Ising ladder of six spins with a staggered mode

With Pauli matrices X, Y, Z, and no cut-off on the quanta, whose energy is the unit,
H = h + a†a + gV(a + a†), g = 0.2,
h = 0.5(X₁ + X₂ + X₃ + X₄ + X₅ + X₆) + 0.25(Z₁Z₂ + Z₁Z₄ + Z₂Z₃ + Z₂Z₅ + Z₃Z₆ + Z₄Z₅ + Z₅Z₆),
V = Z₁ − Z₂ + Z₃ − Z₄ + Z₅ − Z₆.
Enclose the lowest energy E.

Bounds are rounded outwards (lower ones down, upper ones up). Gaps come from the printed numbers.

h has the lowest level −3.247. With |A|² = A†A, dropping |a + gV|² leaves h − 0.04V² ≥ −4.031, where
V² = 6 − 2(Z₁Z₂ − Z₁Z₃ + Z₁Z₄ − Z₁Z₅ + Z₁Z₆ + Z₂Z₃ − Z₂Z₄ + Z₂Z₅ − Z₂Z₆ + Z₃Z₄ − Z₃Z₅ + Z₃Z₆ + Z₄Z₅ − Z₄Z₆ + Z₅Z₆).
The bound ignores the commutators
C = [h, V] = −i(Y₁ − Y₂ + Y₃ − Y₄ + Y₅ − Y₆),
D = [V, C] = −2(X₁ + X₂ + X₃ + X₄ + X₅ + X₆),
C†C = 6 − 2(Y₁Y₂ − Y₁Y₃ + Y₁Y₄ − Y₁Y₅ + Y₁Y₆ + Y₂Y₃ − Y₂Y₄ + Y₂Y₅ − Y₂Y₆ + Y₃Y₄ − Y₃Y₅ + Y₃Y₆ + Y₄Y₅ − Y₄Y₆ + Y₅Y₆).

Eigenstates have ⟨[H, Va]⟩ = ⟨(C − V)a − gV²⟩ = 0. Adding cg times this and its adjoint turns the square into |a + g(1 − c)V − gcC|², and leaves h − g²[(1 + c²)V² − c(1 − c)D + c²C†C]. Its lowest level, a lower bound on E for any c, is at least −4.024 at c = 0.03, −4.020 at 0.05, −4.017 at 0.1, −4.020 at 0.15 and −4.032 at 0.2 (near the best of eleven values tried, 20 ms in all). For c = 0.1 the operator is
h − 0.0404V² + 0.0036D − 0.0004C†C = −0.2448 + 0.4928(X₁ + X₂ + X₃ + X₄ + X₅ + X₆) + 0.0008(Y₁Y₂ − Y₁Y₃ + Y₁Y₄ − Y₁Y₅ + Y₁Y₆ + Y₂Y₃ − Y₂Y₄ + Y₂Y₅ − Y₂Y₆ + Y₃Y₄ − Y₃Y₅ + Y₃Y₆ + Y₄Y₅ − Y₄Y₆ + Y₅Y₆) + 0.3308(Z₁Z₂ + Z₁Z₄ + Z₂Z₃ + Z₂Z₅ + Z₃Z₆ + Z₄Z₅ + Z₅Z₆) − 0.0808(Z₁Z₃ + Z₁Z₅ − Z₁Z₆ + Z₂Z₄ + Z₂Z₆ − Z₃Z₄ + Z₃Z₅ + Z₄Z₆).

The adiabatic bound works with the coordinate q = (a + a†)/2 instead. The zero-point energy of an oscillator of frequency κ gives a†a ≥ (1 − κ²)q² − (1 − κ)/2, and what is left can be minimized at each q. The lowest level of h + 0.4qV is concave in q, so it lies above its chords, and its slope is at most 2.4 in size. At q = 0, ±0.2, …, ±1.4 it is at least −3.247, −3.415, −3.734, −4.102, −4.496, −4.906, −5.328, −5.759. With κ = 0.2 the worst piece is −2.796 − 2.11q + 0.96q² − 0.4, at q ≈ 1.099, so E ≥ −4.356. A finer and wider grid gives −4.355 at κ = 0.2, and a coherent state at q = 1.05 gives E ≤ −3.907.

Ritz gives −3.615 with 1 quantum, −3.804 with 2, −3.932 with 4 and −3.948857 with 8. From below, E ≥ x if every 64×64 pivot Fₙ = h + n − x − (n + 1)g²VFₙ₊₁⁻¹V is positive, where a completed square shows Fₙ ≥ n/2 for large n. With that and Ritz at 19 quanta, E is in [−3.9488877, −3.9488876] (0.1 s). Relative to the shift from h's level (≈ 0.702) the gaps are 12% (square), 9.7% (commutator) and 58% (adiabatic).

uncertified means | h | V² | D | C†C
lowest level at c = 0 | −3.01 | 25.61 | 7.30 | 2.85
at c = 0.1 | −2.99 | 26.05 | 7.13 | 2.96
Ritz state, with ⟨a†a⟩ ≈ 0.99 | −2.87 | 27.44 | 6.38 | 4.83

As g varies, with the lower bounds on the left:
g | square | commutator (c) | adiabatic (κ) | E | coherent state
0.05 | −3.282 | −3.279 (0.2) | −3.328 (0.85) | [−3.272, −3.271] | −3.246
0.1 | −3.395 | −3.387 (0.2) | −3.536 (0.6) | [−3.359, −3.358] | −3.259
0.15 | −3.625 | −3.611 (0.15) | −3.866 (0.35) | [−3.555, −3.554] | −3.469
0.2 | −4.031 | −4.017 (0.1) | −4.355 (0.2) | [−3.949, −3.948] | −3.907
0.3 | −5.513 | −5.503 (0.05) | −5.924 (0.1) | [−5.457, −5.456] | −5.443
0.4 | −7.858 | −7.850 (0.03) | −8.300 (0.05) | [−7.818, −7.817] | −7.807